Bottom of the lowest band, from local energies, in a body-centred tetragonal lattice with space group I4₁/amd

A particle in the infinite continuum has H = −∇² + V, where

V = 2 C₁
C₁ = cos x cos z − sin y sin z

The coordinates are the phases bᵢ·r of the conventional cell's reciprocal basis, so ∇² = ∂x² + ∂y² + 0.75∂z², with energies in units of ħ²b₁²/2m. Reciprocal vectors G = (h, j, l) have integer entries with h + j + l even, and |G|² = h² + j² + 0.75l². Bound the least energy E₀, which is measured from V's mean.

Bounds are rounded outwards (lower ones down, upper ones up). Percentages come from the printed numbers.

Term by term V ≥ −(2×2) = −4, and subdividing the cell proves V ≥ v = −2.83. To improve on E₀ ≥ −2.83, write H = (∇ + ∇S)†·(∇ + ∇S) + ε, with S real and periodic. Here ε = V + ∇²S − |∇S|² is the local energy of exp(−S). The first term is nonnegative and annihilates exp(−S), so min ε ≤ E₀ ≤ max ε (Barta).

Build S from C₁. Each symmetrized wave C below has −∇²C = tC, so its coefficient in ∇Cᵢ·∇Cⱼ is that in CᵢCⱼ times (tᵢ + tⱼ − t)/2.

wave | t | size at most
C₁ | 1.75 | 2
C₂ = cos 2x − cos 2y | 4 | 2
C₃ = cos x sin y sin 2z | 5 | 1
C₄ = cos 2x cos 2z + cos 2y cos 2z | 7 | 2

C₁² = 1/2 + (1/4) C₂ − C₃ + (1/4) C₄, so |∇C₁|² = 7/8 − (1/16) C₂ + (3/4) C₃ − (7/16) C₄

For S = s₁C₁, ε has mean −0.875 s₁², and its terms include C₁ times 2 − 1.75 s₁.

The coefficient 8/7 would make ∇²S cancel V. Tuned for a term-by-term estimate, S = 0.67 C₁ gives
ε = −0.3927875 + 0.8275 C₁ + 0.02805625 C₂ − 0.336675 C₃ + 0.19639375 C₄.
The waves add up to at most 2.4406 in size, so E₀ ≥ −2.834, which is no better than v.

Tuned for the true minimum, S = 0.7 C₁ gives
ε = −0.42875 + 0.775 C₁ + 0.030625 C₂ − 0.3675 C₃ + 0.214375 C₄.
At (0, π/2, π), ε ≈ −1.143, and subdivision proves −1.187 ≤ ε ≤ 1.10 everywhere.

Since min ε is concave in S, it can be maximized numerically, and then proved by subdivision. The listed waves join S in order of their terms' sizes in the last ε above. The shortfall is measured from the upper end of −0.86955 ≤ E₀ ≤ −0.86954, which Ritz's method and a Schur complement give in 789 fully symmetric functions (the ground state is positive, so it has that symmetry).

waves in S | rounded coefficient of C₁ | E₀ ≥ | relative shortfall | time
C₁ | 0.70 | −1.187 | 37% | 49 ms
+ C₃, C₄ | 0.87 | −0.952 | 9.5% | 0.7 s
+ C₂ | 0.87 | −0.949 | 9.1% | 1.1 s
+ 4 more from the previous row's ε | 0.93 | −0.893 | 2.7% | 0.6 s
+ 8 more from the previous row's ε | 0.97 | −0.8754 | 0.67% | 0.97 s

Second-order perturbation theory gives −2²×(1/2)/1.75 ≈ −1.143, which is provably too low, by about 31% of |E₀|.

Scale V by λ, and compare the first row's bound and relative shortfall with those of the Schur complement on the 2 functions of least t, which lowers λV among the rest to a floor proved afresh for each λ. Barta's bounds use the unrounded coefficients.

λ | E₀ at most | floor of λV | rounded coefficient in S | Barta | Schur
0.25 | −0.06955 | −0.708 | 0.25 | −0.1256 (81%) | −0.06970 (0.22%)
1 | −0.86954 | −2.83 | 0.70 | −1.187 (37%) | −0.954 (9.7%)
4 | −6.46 | −11.4 | 1.6 | −7.37 (14%) | −9.93 (54%)
16 | −34.8 | −45.3 | 3.5 | −36.6 (5.2%) | −50.9 (46%)

Barta's bound is the higher only at λ = 4 and 16.